Closed-form bounds for a ring of 12 sites in the Hubbard model

The 12 sites have one orbital each, and the 12 bonds are 1–2–…–12 and 1–12. The Hamiltonian is H = −t Σ hᵢⱼ + U Σ nᵢ↑nᵢ↓, where hᵢⱼ = Σσ (c†ᵢσ cⱼσ + h.c.) hops along a bond. Here t = 1 and U = 4, so energies are in units of t.

We bracket E₀, the lowest energy of this finite lattice model with 12 electrons, from the bond graph and its spectrum. Working figures are rounded, while bounds come from interval arithmetic.

Bounds are rounded outwards (lower ones down, upper ones up), and working figures to the nearest. Gaps and percentages come from the printed bounds, and a percentage after “at least” is rounded down.

The graph is bipartite, with the six sites 1, 3, 5, 7, 9 and 11 on one sublattice and six on the other, so by Lieb's theorem the ground state has spin 0. Its adjacency matrix A has two zero eigenvalues, and the others are ±x, where y = x² solves y⁵ − 12y⁴ + 54y³ − 112y² + 105y − 36 = 0. So x = 2, 1.732 (twice) and 1 (twice). Dropping the repulsion gives E₀ ≥ −2Σx ≥ −14.929.

At half filling the repulsion equals 2Σ(nᵢ − 1)². Shared equally among each site's bonds, it leaves 12 dimers, whose lowest states are singlets at w/2 − √(w²/4 + 4), with w the mean of 4/degree over the two ends.

degrees | bonds | w | energy ≥
2 and 2 | 12 | 2 | −1.2361

These add up to −14.8332. Give each site all of its repulsion and half of each hop. Its d neighbours act as one orbital with hopping √d/2, so that star's lowest energy is 1 − √(1 + d). With 12 of degree 2, E₀ ≥ −12×0.7321 = −8.7852.

Langer and Mattis's bound splits H − 12 by spin, into two copies of Tσ + Σsᵢ(nᵢσ − ½), where Tσ is one spin's hopping and sᵢ = 2nᵢ,−σ − 1 = ±1 is conserved. With s the diagonal matrix of those signs, each is at least −½tr√(A² + 1 − (As + sA)). Changing sign on one sublattice reverses only the last term, so by concavity it can be dropped:
E₀ ≥ 12 − tr√(A² + 1) ≈ 12 − 2(2.236 + 2×2.000 + 2×1.414) − 2×1 = −8.128, and the certified bound is E₀ ≥ −8.129.

For upper bounds, let the two spins fill the negative levels of −A with opposite staggered potentials ±Δ. At Δ = 1.5, with ω = √(x² + Δ²), each eigenvalue ±x contributes −x²/ω to the hopping energy and Δ/ω to the total staggered moment.

x | eigenvalues | ω | x²/ω | Δ/ω
2.000 | 2 | 2.500 | 1.600 | 0.600
1.732 | 4 | 2.291 | 1.309 | 0.655
1.000 | 4 | 1.803 | 0.555 | 0.832
0.000 | 2 | 1.500 | 0.000 | 1.000

The hopping energy is −10.656, and the moment per site is m = 0.7623. Each site's double occupancy is (1 − mᵢ²)/4, and uneven moments only lower the total, so this spin-density wave's repulsion is at most 12(1 − m²) ≈ 5.027, and E₀ ≤ −5.628.

A product of singlets puts the two-electron ground state on 1–12, 2–3, 4–5, 6–7, 8–9 and 10–11 (2 − √8 = −0.8284 each). The other six bonds average to zero, so E₀ ≤ −4.970.

With the spin-density wave, −8.129 ≤ E₀ ≤ −5.628, a gap of 44% of that state's binding energy from separate sites. A Lanczos vector over 853,776 determinants reaches −6.920, so at least 51% of that gap is on the upper side. The ground state is also a trial state at any other U′, with energy E₀ + (U′ − 4)D, where D = Σ⟨nᵢ↑nᵢ↓⟩. Langer and Mattis's bound is −11.681 at U′ = 1.5 and −4.947 at U′ = 8.5, so (−4.947 + 6.920)/4.5 ≤ D ≤ (−6.920 + 11.681)/2.5. The mean double occupancy D/12 therefore lies between 0.036 and 0.159.